The first electron miniband of a CdZnSe/ZnSe superlattice with three layers in 4.2 nm

At zero in-plane momentum, an electron's envelope u(z) has H = −(d/dz) p (d/dz) + V, with p = (38.1/m) meV nm² for a relative mass m. These model layers repeat without end:

layer | material | d (nm) | V (meV) | m
1 | ZnSe | 1.2 | 250 | 0.16
2 | Cd0.3Zn0.7Se | 1.5 | 0 | 0.14
3 | Cd0.15Zn0.85Se | 1.5 | 120 | 0.15

Enclose miniband 1 for all Bloch vectors, in meV.

All bounds are rounded outwards (lower ones down, upper ones up). Widths, gaps and percentages come from the printed bounds.

A free (Neumann) cut lets u jump, so it can only lower the levels. A hard (Dirichlet) one forces u = 0, and can only raise them. Neither leaves any dependence on the Bloch vector. Cutting all three interfaces leaves boxes with levels V + p(jπ/d)², from j = 0 if free and j = 1 if hard. Here p ≈ 238.13, 272.143, 254.00 and pπ²/d² ≈ 1632.1, 1193.8, 1114.2. Rounded outwards, the free levels start 0, 120 and the hard ones 1194, 1235.

Each level is certified by a count. A layer's solution with end values u and w gives ⟨H − E⟩ = a(u² + w²) − 2buw, where q = √(|E − V|/p), a = pq cot qd and b = pq/sin qd (hyperbolic if E < V). Adding these forms gives an exact Schur complement, a cyclic matrix in which neighbouring interfaces couple by −b (the last by +b if u is antiperiodic). So the levels below E number Σ ⌊qd/π⌋, over layers with E > V, plus that matrix's negative pivots (Wittrick–Williams).

By Floquet theory the bottom of miniband 1 is the first periodic level. At E = 102.3, with p and q unrounded in the later columns:

layer | E − V | q | qd | a | b
1 | −147.7 | 0.7876 | 0.945 | 254.27 | 171.71
2 | 102.3 | 0.6131 | 0.920 | 127.14 | 209.77
3 | −17.7 | 0.2640 | 0.396 | 178.09 | 164.99

From the interface before layer 1, the diagonal is 432.36, 381.41, 305.23 and the corner entry −164.99. These rounded entries have pivots 432, 313, 0.30, of the same signs as the exact ones, so the count is 0 + 0 = 0 and the bottom is above 102.3.

The top of miniband 1 is the first antiperiodic level. At E = 193.7:

layer | E − V | q | qd | a | b
1 | −56.3 | 0.4862 | 0.583 | 220.462 | 187.609
2 | 193.7 | 0.8437 | 1.265 | 72.360 | 240.728
3 | 73.7 | 0.5387 | 0.808 | 130.773 | 189.265

From the interface before layer 1, the diagonal is 351.235, 292.822, 203.133 and the corner entry 189.265. These rounded entries have pivots 351, 193, −0.081, of the same signs as the exact ones, so the count is 0 + 1 = 1 and the top is below 193.7.

Bisecting on the same count gives the levels for each choice of cut:

cut at | bottom ≥ | top ≤ | excess over the last row's width | time
every interface | 0 | 1194 | 1208% | –
middle of layer 1 only | 99 | 202 | 13% | 37 ms on average
middle of layer 2 only | 98 | 305 | 127% | –
middle of layer 3 only | 93 | 231 | 51% | –
no cut | 102.39 | 193.67 | – | 35 ms

The free cut in layer 1 loses about 3.4 at the bottom. Adding γu² just after it and subtracting γu² just before it changes nothing in the uncut crystal, but makes the bound 101.72 at γ = 20, 102.39 at γ = 39 and 99.32 at γ = 78 meV nm. These γ are chosen from the uncut crystal's edge state, as about half, once and twice its p(du/dz)/u ≈ 39.2 there.

With no cut, the bottom is also at most 102.40 and the top at least 193.66, so the width lies in [91.26, 91.28]. Miniband 2 starts in [314.83, 314.84], so the gap above lies in [121.16, 121.18].